The magnetization curve of the spin-½ Heisenberg asymmetric sawtooth chain

Each cell n ∈ ℤ has spins aₙ and bₙ of length ½ (ħ = 1), and

H = H₀ − h Sᶻ_total, with H₀ = Σₙ [aₙ·bₙ + 0.5 bₙ·aₙ₊₁ + 0.25 aₙ·aₙ₊₁].

Bound M, the ground state's Sᶻ per cell, for h ≥ 0.

Bounds on energies, M and h are rounded outwards (lower ones down, upper ones up). Widths come from the printed bounds.

Let e(h) be the ground-state energy per cell. At h = 0.6, the translates of

K = 0.18 a₁·b₁ + 0.66 a₂·b₂ + 0.16 a₃·b₃ + 0.22 b₁·a₂ + 0.28 b₂·a₃ + 0.1 a₁·a₂ + 0.15 a₂·a₃ − 0.14 aᶻ₁ − 0.32 aᶻ₂ − 0.14 aᶻ₃ − 0.14 bᶻ₁ − 0.32 bᶻ₂ − 0.14 bᶻ₃

add up to H. The lowest sectors of K begin at −0.470 for total Sᶻ = −1 (15 states), −0.7602 for 0 (20), −0.7594 for 1 (15) and −0.712 for 2 (6). So e(0.6) ≥ −0.7602.

Below, L ≤ e comes in the same way from clusters of up to nine spins, with the best added operator that cancels between translates. These are separate certificates, which are not printed, and L(0.6) = −0.75743 improves on the bound from K. A matrix-product state with ⟨H₀⟩ ≤ ε and magnetization m (both rounded safely) gives e ≤ U = ε − hm, rounded up. Reversing all spins shows that M ≥ 0 for h > 0. A ground state at h is a trial state at h′, so (h′ − h)M ≤ U(h) − L(h′), and the best h′ on each side gives the last column. A cluster certificate proves M = 1 for h > 1.501.

h | ε | m | U | L | proved M
0 | −0.7574 | 0 | −0.7574 | −0.75743 | within ±0.00005
0.2 | −0.7574 | 0 | −0.7574 | −0.75743 | 0 to 0.00008
0.4 | −0.7574 | 0 | −0.7574 | −0.75743 | 0 to 0.00015
0.6 | −0.7574 | 0 | −0.7574 | −0.75743 | 0 to 0.053
0.8 | −0.6302 | 0.167 | −0.7638 | −0.7679 | 0.03 to 0.28
1 | −0.4883 | 0.3264 | −0.8147 | −0.8194 | 0.23 to 0.41
1.2 | −0.3464 | 0.4553 | −0.8927 | −0.896 | 0.36 to 0.52
1.4 | −0.1883 | 0.5755 | −0.994 | −0.9967 | 0.49 to 0.85
1.6 | 0.4375 | 1 | −1.1625 | −1.1625 | 1

The trial energy −0.7574 exceeds L(0.6) by at most 0.00003, so M ≤ 0.00003/(0.6 − h) below 0.6. For 0 < h ≤ 0.45, this keeps M within 0 to 0.00020. The trial state at h = 0 has, averaged over n, ⟨aₙ·bₙ⟩ = −0.740, ⟨bₙ·aₙ₊₁⟩ = −0.062 and ⟨aₙ·aₙ₊₁⟩ = 0.057.

At h = 0.4, the rows 0 and 0.6 give (−0.75743 + 0.7574)/0.4 ≤ M ≤ (−0.7574 + 0.75743)/0.2. That interval depends on the cluster (a run of sites in the order a₁, b₁, a₂, …) as follows. The row a₁…b₃ beats the −0.7602 of K on the same cluster, because K has only simple weights and no other added operator.

best of up to three clusters of each length, by the sum of both L | L(0) | L(0.6) | M(0.4) | width, as a part of saturation | time
a₁b₁a₂ | −0.769 | −0.807 | 0 to 0.25 | 25% | 0.04 s
a₁…b₂ | −0.769 | −0.769 | 0 to 0.058 | 5.8% | 0.05 s
a₁…a₃ | −0.7586 | −0.7586 | 0 to 0.0060 | 0.60% | 0.08 s
a₁…b₃ | −0.7586 | −0.7586 | 0 to 0.0060 | 0.60% | 0.1 s
a₁…a₄ | −0.75754 | −0.75754 | 0 to 0.00070 | 0.070% | 0.1 s
a₁…b₄ | −0.75754 | −0.75754 | 0 to 0.00070 | 0.070% | 0.4 s
first table (up to 9 spins) | −0.75743 | −0.75743 | 0 to 0.00015 | 0.015% | 4 s

The rounded table can't prove an exactly flat plateau, but it limits how wide one can be. A state of magnetization M has ⟨H₀⟩ ≥ L + hM for every row of the first table. To be a ground state it must lie at or below every trial energy, which is possible only between the fields listed here for chosen values of M.

M | ⟨H₀⟩ ≥ | lowest h | highest h
0 | −0.75743 | 0 | (−0.6302 + 0.75743)/0.167 ≤ 0.77
1/2 | −0.296 | (−0.296 + 0.3464)/(0.5 − 0.4553) ≥ 1.12 | (−0.1883 + 0.296)/(0.5755 − 0.5) ≤ 1.43